Three particles of charge −1 and three of charge 2 in a parabolic dot, at coupling 0.12

In the 3D continuum and in oscillator units, H = Σ (pᵢ² + rᵢ²)/2 + 0.12Σ qᵢqⱼ/rᵢⱼ, with each pair counted once, q = −1 for three particles and q = 2 for three, and no exchange symmetry imposed. Bound the lowest energy E.

Final and intermediate bounds are rounded outwards (lower ones down, upper ones up). Gaps come from the printed numbers.

1. Hall and Post's identity. Σ pᵢ² = ((Σ pᵢ)² + Σ (pᵢ − pⱼ)²)/6, and the same holds for positions. A pair has r = rᵢⱼ, −i∇ = (pᵢ − pⱼ)/2 and g = 3qᵢqⱼ times the coupling. H is the centre of mass, at 3/2, plus 1/3 of a sum over pairs of h = −∇² + r²/4 + g/r, with g = 0.36 for three −− pairs, 1.44 for three ++ pairs and −0.72 for nine +− pairs. Replacing each h by its lowest level bounds E from below. That is an s level, so only s levels count here. At g = 0 the first two are 3/2 and 7/2. In the first, ⟨1/r⟩ = √(2/π), which is between 0.79788 and 0.79789, ⟨r⟩ is twice that, and 1/r has the variance 1 − 2/π < 0.3634.

2. Shared kinetic energy and Bazley. An attraction can take a share t of the kinetic energy, which makes a hydrogen atom at −g²/(4t) and leaves an oscillator scaled by √(1 − t). By Cauchy–Schwarz, a repulsion lifts the lowest level by at least g/⟨r⟩, up to the next s level (Bazley).
g = 0.36: h ≥ 1.5 + min(0.36/(2·0.79789), 2) ≥ 1.72559
g = 1.44: h ≥ 1.5 + min(1.44/(2·0.79789), 2) ≥ 2.40238
g = −0.72: h ≥ 1.5·√0.63 − 0.72²/(4·0.37) ≥ 0.84031
So E ≥ 3/2 + 1.72559 + 2.40238 + 3·0.84031 = 8.1489.

3. Temple's inequality. In the ground state at g = 0, h has the mean 3/2 + g√(2/π) and the variance g²(1 − 2/π). If the mean is below the second s level, the lowest is at least mean − variance/(second − mean). A repulsion only raises levels, and for an attraction, Weyl's inequality bounds the second s level by the oscillator's second plus the atom's first.
g = 0.36: the second s level is at least 3.5, and the mean is between 1.78723 and 1.78724, so h ≥ 1.78723 − 0.3634·0.36²/(3.5 − 1.78724) ≥ 1.75973.
g = 1.44: the second s level is at least 3.5, and the mean is between 2.64895 and 2.64896, so h ≥ 2.64895 − 0.3634·1.44²/(3.5 − 2.64896) ≥ 1.76350, and step 2's value stays.
g = −0.72: the second s level is at least 3.5·√0.75 − 0.72²/(4·0.25) ≥ 2.512, and the mean is between 0.92552 and 0.92553, so h ≥ 0.92552 − 0.3634·0.72²/(2.512 − 0.92553) ≥ 0.80677, and step 2's value stays.
So E ≥ 3/2 + 1.75973 + 2.40238 + 3·0.84031 ≥ 8.1830.

4. A squeezed Gaussian. Any state's mean energy bounds E from above. Take the ground state without charges, and multiply the variance of each relative (Jacobi) mode by some u, which makes its energy 0.75(u + 1/u). A pair whose variance is multiplied by s has ⟨1/r⟩ = √(2/π)/√s. A like pair has its group's factor. The variance of a +− pair comes from each particle's offset from its group's centre, with the share (n − 1)/(2n) for a group of n, and the rest from the centres' separation. Take u = 0.95 for the two modes within the negative charges, 1.08 for the two modes within the positive charges and 0.84 for the motion of one sign against the other. A +− pair's variance is then multiplied by (1/3)·0.95 + (1/3)·1.08 + (1/3)·0.84 = 287/300.
The relative oscillators give 0.75·(2·(0.95 + 1/0.95) + 2·(1.08 + 1/1.08) + 0.84 + 1/0.84) ≤ 7.53570, and the charges 0.12·√(2/π)·(3/√0.95 + 12/√1.08 − 18/√(287/300)) ≤ −0.36174. So E ≤ 3/2 + 7.53570 − 0.36174 ≤ 8.6740.

Result: 8.1830 ≤ E ≤ 8.6740. Relative to the attraction in the free ground state, 9·0.24·√(2/π) ≈ 1.72, the gaps are 30.5% (shared kinetic energy and Bazley) and 28.5% (Temple). So the charges lower the energy from 9.

Second case. H = Σ (pᵢ² + rᵢ²)/2 + 0.17Σ qᵢqⱼ/rᵢⱼ, with each pair counted once, q = −1 for three particles and q = 2 for three, and no exchange symmetry imposed.

1. Hall and Post's identity. H is the centre of mass, at 3/2, plus 1/3 of a sum over pairs of h = −∇² + r²/4 + g/r, with g = 0.51 for three −− pairs, 2.04 for three ++ pairs and −1.02 for nine +− pairs.

2. Shared kinetic energy and Bazley.
g = 0.51: h ≥ 1.5 + min(0.51/(2·0.79789), 2) ≥ 1.8195
g = 2.04: h ≥ 1.5 + min(2.04/(2·0.79789), 2) ≥ 2.7783
g = −1.02: h ≥ 1.5·√0.5 − 1.02²/(4·0.5) ≥ 0.5404
So E ≥ 3/2 + 1.8195 + 2.7783 + 3·0.5404 = 7.719.

3. Temple's inequality.
g = 0.51: the second s level is at least 3.5, and the mean is between 1.9069 and 1.9070, so h ≥ 1.9069 − 0.3634·0.51²/(3.5 − 1.9070) ≥ 1.8475.
g = 2.04: the second s level is at least 3.5, and the mean is between 3.1276 and 3.1277, so h ≥ 3.1276 − 0.3634·2.04²/(3.5 − 3.1277) ≥ −0.9346, and step 2's value stays.
g = −1.02: the second s level is at least 3.5·√0.65 − 1.02²/(4·0.35) ≥ 2.078, and the mean is between 0.6861 and 0.6862, so h ≥ 0.6861 − 0.3634·1.02²/(2.078 − 0.6862) ≥ 0.4144, and step 2's value stays.
So E ≥ 3/2 + 1.8475 + 2.7783 + 3·0.5404 = 7.747.

4. A squeezed Gaussian. Take u = 0.93 for the two modes within the negative charges, 1.1 for the two modes within the positive charges and 0.8 for the motion of one sign against the other. A +− pair's variance is then multiplied by (1/3)·0.93 + (1/3)·1.1 + (1/3)·0.8 = 283/300.
The relative oscillators give 0.75·(2·(0.93 + 1/0.93) + 2·(1.1 + 1/1.1) + 0.8 + 1/0.8) ≤ 7.5591, and the charges 0.17·√(2/π)·(3/√0.93 + 12/√1.1 − 18/√(283/300)) ≤ −0.5398. So E ≤ 3/2 + 7.5591 − 0.5398 ≤ 8.520.

Result: 7.747 ≤ E ≤ 8.520. Relative to the attraction in the free ground state, 9·0.34·√(2/π) ≈ 2.44, the gaps are 32.8% (shared kinetic energy and Bazley) and 31.7% (Temple). So the charges lower the energy from 9.

Third case. H = Σ (pᵢ² + rᵢ²)/2 + 0.23Σ qᵢqⱼ/rᵢⱼ, with each pair counted once, q = −1 for three particles and q = 2 for three, and no exchange symmetry imposed.

1. Hall and Post's identity. H is the centre of mass, at 3/2, plus 1/3 of a sum over pairs of h = −∇² + r²/4 + g/r, with g = 0.69 for three −− pairs, 2.76 for three ++ pairs and −1.38 for nine +− pairs.

2. Shared kinetic energy and Bazley.
g = 0.69: h ≥ 1.5 + min(0.69/(2·0.79789), 2) ≥ 1.9323
g = 2.76: h ≥ 1.5 + min(2.76/(2·0.79789), 2) ≥ 3.2295
g = −1.38: h ≥ 1.5·√0.4 − 1.38²/(4·0.6) ≥ 0.1551
So E ≥ 3/2 + 1.9323 + 3.2295 + 3·0.1551 ≥ 7.127.

3. Temple's inequality.
g = 0.69: the second s level is at least 3.5, and the mean is between 2.0505 and 2.0506, so h ≥ 2.0505 − 0.3634·0.69²/(3.5 − 2.0506) ≥ 1.9311, and step 2's value stays.
g = 2.76: the second s level is at least 3.5, and the mean is between 3.7021 and 3.7022, which is too weak for Temple's inequality, so step 2's value stays.
g = −1.38: the second s level is at least 3.5·√0.55 − 1.38²/(4·0.45) ≥ 1.537, and the mean is between 0.3989 and 0.3990, so h ≥ 0.3989 − 0.3634·1.38²/(1.537 − 0.3990) ≥ −0.2093, and step 2's value stays.
So Temple's inequality gains nothing here.

4. A squeezed Gaussian. Take u = 0.9 for the two modes within the negative charges, 1.1 for the two modes within the positive charges and 0.74 for the motion of one sign against the other. A +− pair's variance is then multiplied by (1/3)·0.9 + (1/3)·1.1 + (1/3)·0.74 = 137/150.
The relative oscillators give 0.75·(2·(0.9 + 1/0.9) + 2·(1.1 + 1/1.1) + 0.74 + 1/0.74) ≤ 7.5989, and the charges 0.23·√(2/π)·(3/√0.9 + 12/√1.1 − 18/√(137/150)) ≤ −0.7764. So E ≤ 3/2 + 7.5989 − 0.7764 ≤ 8.323.

Result: 7.127 ≤ E ≤ 8.323. The gap is 36.2% of the attraction in the free ground state, 9·0.46·√(2/π) ≈ 3.30. So the charges lower the energy from 9.